Symmetry sectors of spinless fermions on a bow tie

The bonds ⟨ij⟩ are 1–2, 1–3, 2–3, 3–4, 3–5, 4–5. N fermions have H = Σ [V nᵢnⱼ − t(cᵢ†cⱼ + cⱼ†cᵢ)]. Enclose the lowest eigenvalue E₀, and find its symmetry, for
  (a) N = 3; t = −1; V = 2
  (b) N = 3; t = 3 on 1–2, 4–5 and −1 elsewhere; V = −1
  (c) N = 3; t = −2; V = 1 on 1–2, 4–5 and 4 elsewhere

The distance from E₀ to the levels of any other sector is rounded down.

(a) Label each site by its occupation, and order the creation operators by site. A symmetry relabels them, and reordering gives a sign. Split the 10 states by their signs under the site swap (1 2)(4 5) and the site swap (1 4)(2 5). In a sector, the amplitudes of a few configurations fix the rest, and each row below gives Hψ at one of them.

Sector (+ +), on 11010: one level, 1.

Sector (+ −), on 11010, 10110, 10101: [[1, 1, −1], [2, 4, 2], [−2, 2, 4]]. Its characteristic polynomial is x³ − 9x² + 16x + 12 = (x − 6)(x² − 3x − 2). The lowest root is 3/2 − √17/2 ≈ −0.5616.

Sector (− +), on 11100, 11010, 10101: [[6, 2, 0], [1, 3, 1], [0, 2, 4]]. Each diagonal entry, less the sizes of the rest of its row, gives the start of a Gershgorin disc: 4, 1, 2. So no level is below 1.

Sector (− −), on 11100, 11010, 10110: [[6, 2, 0], [1, 3, 1], [0, 2, 4]]. Gershgorin's discs start at 4, 1, 2. So no level is below 1.

So E₀ = 3/2 − √17/2 ≈ −0.5616, in sector (+ −). Every level of the other sectors is at least 1.56 higher. A bound from the fully symmetric sector alone would have been false.

(b) Split the 10 states by their signs under the site swap (1 2)(4 5) and the site swap (1 4)(2 5).

Sector (+ +), on 11010: one level, 2.

Sector (+ −), on 11010, 10110, 10101: [[2, 1, −1], [2, −2, −6], [−2, −6, −2]]. Its polynomial is x³ + 2x² − 44x + 32 = (x + 8)(x² − 6x + 4). The factor x² − 6x + 4 first vanishes at 3 − √5 ≈ 0.76. The lowest root is −8.

Sector (− +), on 11100, 11010, 10101: [[−3, 2, 0], [1, −4, 1], [0, 2, −2]]. Gershgorin's discs start at −5, −6, −4. So no level is below −6.

Sector (− −), on 11100, 11010, 10110: [[−3, 2, 0], [1, −4, 1], [0, 2, −2]]. Gershgorin's discs start at −5, −6, −4. So no level is below −6.

So E₀ = −8, in sector (+ −). Every level of the other sectors is at least 2.00 higher. A bound from the fully symmetric sector alone would have been false.

(c) Split the 10 states by their signs under the site swap (1 2)(4 5) and the site swap (1 4)(2 5).

Sector (+ +), on 11010: one level, −1.

Sector (+ −), on 11010, 10110, 10101: [[−1, 2, −2], [4, 8, 4], [−4, 4, 8]]. Its polynomial is x³ − 15x² + 16x + 240 = (x − 12)(x² − 3x − 20). The lowest root is 3/2 − √89/2 ≈ −3.2170.

Sector (− +), on 11100, 11010, 10101: [[9, 4, 0], [2, 3, 2], [0, 4, 8]]. Gershgorin's discs start at 5, −1, 4. So no level is below −1.

Sector (− −), on 11100, 11010, 10110: [[9, 4, 0], [2, 3, 2], [0, 4, 8]]. Gershgorin's discs start at 5, −1, 4. So no level is below −1.

So E₀ = 3/2 − √89/2 ≈ −3.2170, in sector (+ −). Every level of the other sectors is at least 2.21 higher. A bound from the fully symmetric sector alone would have been false.